A Landau-level droplet of nine spin-polarized fermions at L = 46 with dipolar repulsion: bounds from smaller clusters

Nine spin-polarized fermions in the plane are restricted to one Landau level, with orbitals of angular momentum 0, 1, 2, … and total angular momentum L = 46, which leaves 41 states. A pair of relative angular momentum m (odd) has the energy V_m = 2(2m − 3)!!/(2m)!!, which is 1/r³ in the lowest level, scaled. Bound the least interaction energy E.

Bounds are rounded outwards (lower ones down, upper ones up), the certificate's constant down, and the first term of each S(x) up. Gaps come from the printed numbers.

The energy is Σ V_m n_m, where n_m ≥ 0 is the mean number of pairs with that m, so conditions on the n_m bound it from below. The m of the 36 pairs sum to 9/2 times the part of L that isn't in the centre of mass, so Σ m n_m ≤ 9·46/2 = 207, a mean m ≤ 23/4. The optimum, on the convex hull of V_m, is n₅ = 22.5 and n₇ = 13.5, with V₅ = 7/128 and V₇ = 33/1024, so E ≥ 22.5·(7/128) + 13.5·(33/1024) → 1.66.

The guiding-centre structure factor at wave number √x is a mean square. Averaged over directions, that says S(x) = 4.5 exp(x/2) + Σ n_m L_m(x) ≥ 0, with Laguerre's L_m. With the first term rounded up, that optimum has S(0.6) ≈ 6.08 + 22.5·(−0.534) + 13.5·(−0.504) ≈ −12.7. Imposing it at 19 points up to x = 5 gives 6.88, at n₁ ≈ 4.49, n₃ ≈ 17.00, n₇ ≈ 0.475, n₉ ≈ 9.61, n₁₃ ≈ 2.34 and n₁₅ ≈ 2.08 (rounded afterwards). The rounded certificate is V_m ≥ 0.9271 − 0.0797 m + 0.268 L_m(0.6) + 0.853 L_m(0.7) + 0.103 L_m(1.5) + 0.159 L_m(2) for m = 1, 3, …, 45, so E ≥ 36·0.9271 − 0.0797·207 − 0.268·6.08 − 0.853·6.39 − 0.103·9.53 − 0.159·12.24 ≥ 6.86. The unrounded certificate, which isn't printed, proves the stronger 6.88.

Clusters give another bound. Let e_k(M) be the least energy of k particles with angular momentum M. Any k of the nine have the same energy per pair as the whole, and a mean internal M ≤ 46(k − 1)/8, so the lower convex hull of e_k over all M ≤ 46 bounds that energy. Only M near the mean are listed, but the hull also takes in the others, bounded by diagonalization or by the hull for k − 1.
k = 3, mean M ≤ 23/2: for M = 7 to 16, e₃ ≥ 0.8276, 0.8276, 0.252, 0.252, 0.2473, 0.1508, 0.1508, 0.1508, 0.1009, 0.1009. The hull rests on M = 9 and 12, so E ≥ (36/3)·[(1/6)·0.252 + (5/6)·0.1508] ≥ 2.01.
k = 4, mean M ≤ 69/4: for M = 13 to 22, e₄ ≥ 1.6846, 0.914, 0.914, 0.914, 0.914, 0.4062, 0.4062, 0.3938, 0.3708, 0.2854. The hull rests on M = 14 and 18, so E ≥ (36/6)·[(3/16)·0.914 + (13/16)·0.4062] ≥ 3.00.
k = 5, mean M ≤ 23: for M = 18 to 28, e₅ ≥ 2.5174, 2.5174, 1.9835, 1.9835, 1.6426, 1.6426, 1.641, 1.074, 1.074, 1.0551, 1.0537. The hull rests on M = 20 and 25, so E ≥ (36/10)·[(2/5)·1.9835 + (3/5)·1.074] ≥ 5.17.
k = 6, mean M ≤ 115/4: for M = 24 to 33, e₆ ≥ 4.2546, 3.6194, 3.6194, 3.3305, 3.3305, 3.0272, 2.4471, 2.4471, 2.4471, 2.1144. The hull rests on M = 25 and 30, so E ≥ (36/15)·[(1/4)·3.6194 + (3/4)·2.4471] ≥ 6.57.
k = 7, mean M ≤ 69/2: for M = 30 to 39, e₇ ≥ 6.3271, 5.7467, 5.5265, 4.9788, 4.9788, 4.8001, 4.3701, 4.3701, 4.1076, 3.5465. The hull rests on M = 33 and 39, so E ≥ (36/21)·[(3/4)·4.9788 + (1/4)·3.5465] ≥ 7.92.
k = 8, mean M ≤ 161/4: for M = 36 to 45, e₈ ≥ 8.4962, 8.4476, 7.9203, 7.6165, 7.0891, 6.9735, 6.5424, 6.5424, 6.392, 6.0048. The hull rests on M = 40 and 42, so E ≥ (36/28)·[(7/8)·7.0891 + (1/8)·6.5424] ≥ 9.02.

From above, the best single configuration, in the orbitals 1, 2, 3, 4, 5, 6, 7, 8, 10, has n₁, n₃, …, n₁₅ ≈ 9.01, 6.39, 5.75, 5.11, 3.92, 2.73, 1.75, 0.96 and, from all its unrounded n_m, E ≤ 10.46. Diagonalization gives 8.55, 7.48, 6.25, 4.53, 3.13, 2.03, 1.44, 1.13 and E ≤ 10.11.
bound | largest matrix | E ≥ | gap/10.11 | time
pairs | 1 | 1.66 | 84% | –
pairs and S(x) | 1 | 6.88 | 32% | 20 ms
k = 3 | 21 | 2.01 | 80% | 10 ms
k = 4 | 84 | 3.00 | 70% | 30 ms
k = 5 | 164 | 5.17 | 49% | 40 ms
k = 6 | 612 | 6.57 | 35% | 0.3 s
k = 7 | 860 | 7.92 | 22% | 0.5 s
k = 8 | 288 | 9.02 | 11% | 0.1 s

For L = 43 to 48, the best of these methods, rerun at each L, put E in [10.07, 10.72], [9.71, 10.51], [9.36, 10.38], [9.02, 10.11], [8.71, 9.77], [8.41, 9.27].